Temple's bound by hand for the lowest S level of charges −3, −2, +6 with masses 2, 3, ∞

Particles 1, 2 and 3 have charges −3, −2, +6 and masses 2, 3, ∞, and move in continuous space. With ħ = 1,
H = p₁²/4 + p₂²/6 − 18/r₁ − 12/r₂ + 6/r₁₂,
where r₁ and r₂ are measured from particle 3.
The S sector has L = 0 and even parity. Its continuum starts at E∞ = −324, the 1s energy of the pair (1, 3). Enclose its lowest level E₁ with a single exponential, relative to the binding energy B = E∞ − E₁.

Bounds are rounded outwards (lower ones down, upper ones up). Gaps and the final percentages come from the printed numbers.

The next level. Removing the positive term 6/r₁₂ lowers the first levels to −540 (1s1s), −378 (1s2s) and −348 (1s3s). On 1s1s and 1s2s, r₁₂ has the matrix D ≈ [0.060764, −0.012514; −0.012514, 0.17267], and by Cauchy–Schwarz 1/r₁₂ is at least the operator that is D⁻¹ on them and 0 elsewhere (Bazley's projection). Adding 6D⁻¹ to their energies gives [−439.761, 7.265; 7.265, −342.725], with eigenvalues −440.30 and −342.18. 1s3s and the higher states stay put, so, rounding down, E₂ ≥ −348. With no level in between, (H − E₁)(H + 348) ≥ 0, which is Temple's E₁ ≥ ⟨H⟩ − σ²/(−348 − ⟨H⟩) for a state with ⟨H⟩ < −348 and variance σ².

An uncorrelated function. Take φ = exp(−34r₁ − 31.5r₂), with θᵢ the angle at particle i:
Hφ/φ = −454.375 − 1/r₁ − 1.5/r₂ + 6/r₁₂.
Here ⟨1/r₁⟩ = 34, ⟨1/r₂⟩ = 31.5 and ⟨1/r₁₂⟩ ≈ 20.433, so ⟨H⟩ ≈ −454.38 − 34.00 − 47.25 + 122.60 = −413.03, which rounds up to −413.0. Also ⟨1/r₁₂²⟩ ≈ 712.75, ⟨1/r₁²⟩ = 2312, ⟨1/(r₁r₁₂)⟩ ≈ 823.30, ⟨1/r₂²⟩ = 1984.5 and ⟨1/(r₂r₁₂)⟩ ≈ 782.42. The covariances of 1/r₁, 1/r₂ and 1/r₁₂ are
[1156.0, 0, 128.58; 0, 992.25, 138.78; 128.58, 138.78, 295.24].
Weighted by the coefficients in Hφ/φ, the diagonal gives 1156 + 2233 + 10629 and the cross terms −4041, so σ² ≈ 9980. Subtracting 9980/65 gives −567 ≤ E₁ ≤ −413.0.

A correlated function. Take φ = exp(−36r₁ − 35r₂ + 4.75r₁₂):
Hφ/φ ≈ −537.57 − 1/(3r₂) + 49/(24r₁₂) + 85.5 cos θ₁ + (665/12) cos θ₂.
Here ⟨1/r₂⟩ ≈ 31.81, ⟨1/r₁₂⟩ ≈ 18.75, ⟨cos θ₁⟩ ≈ 0.6528 and ⟨cos θ₂⟩ ≈ 0.6715, so ⟨H⟩ ≈ −537.57 − 10.60 + 38.28 + 55.81 + 37.21 = −416.87, which rounds up to −416.8. The covariances of 1/r₂, 1/r₁₂, cos θ₁ and cos θ₂ are
[1059, 132.5, 3.680, −4.929; 132.5, 235.6, −1.611, −1.657; 3.680, −1.611, 0.1806, −0.04603; −4.929, −1.657, −0.04603, 0.1713].
Weighted by the coefficients in Hφ/φ, the diagonal gives 118 + 982 + 1320 + 526 and the cross terms −1582, so σ² ≈ 1364. Subtracting 1364/68.8 gives −436.7 ≤ E₁ ≤ −416.8.

For scale, a separate calculation with 91 Hylleraas terms gives −418.9446 ≤ E₁ ≤ −418.9423, whose upper end gives B ≈ 94.9. These are several choices of exp(−αr₁ − βr₂ + γr₁₂), some tuned on a coarse grid:
choice | α, β, γ | E₁ ≤ | σ² | E₁ ≥ | gap/B
hydrogenic | 36, 36, 0 | −405.0 | 12880 | −631 | 2.4
tuned for ⟨H⟩ at γ = 0 | 32.5, 30, 0 | −413.9 | 11000 | −581 | 1.8
tuned for Temple at γ = 0 | 34, 31.5, 0 | −413.0 | 9980 | −567 | 1.6
tuned for ⟨H⟩ | 35, 32.5, 3.75 | −417.6 | 2160 | −448.7 | 0.33
tuned for Temple | 36, 35, 4.75 | −416.8 | 1364 | −436.7 | 0.21
exact cusps | 36, 36, 7.2 | −414.3 | 3100 | −461.1 | 0.49

One more term, ψ = (1 + t f) exp(−36r₁ − 35r₂ + 4.75r₁₂), with t chosen for the lower bound:
f | t | E₁ ≤ | σ² | E₁ ≥ | gap/B
r₁₂² | −6.9 | −416.3 | 1210 | −434.1 | 0.19
r₁r₂ cos θ₃ | 28 | −417.5 | 855 | −429.9 | 0.13
(r₁ − r₂)² | 4.6 | −417.12 | 1271 | −435.6 | 0.19
r₂² | 19 | −417.56 | 1270 | −435.9 | 0.19
The table leaves out f = r₁₂, r₁r₂, r₁, r₂ and (r₁₂ − r₂), each of which removes under 3% of the lower bound's error. For f = r₁r₂ cos θ₃, in Lehmann's form, E₁ ≥ −348 + ‖(H + 348)ψ‖²/⟨ψ|H + 348|ψ⟩ ≈ −348 − (6106 − 31.84t + 0.5112t²)/(68.86 + 0.02124t − 0.001052t²), which at t = 28 is at least −429.9.

Measured from −418.9423, that function's upper bound is 1.5% of B higher and its lower bound 12% lower, against 130% without repulsion. Bazley's small matrix itself gives E₁ ≥ −440.4, which is 23% lower.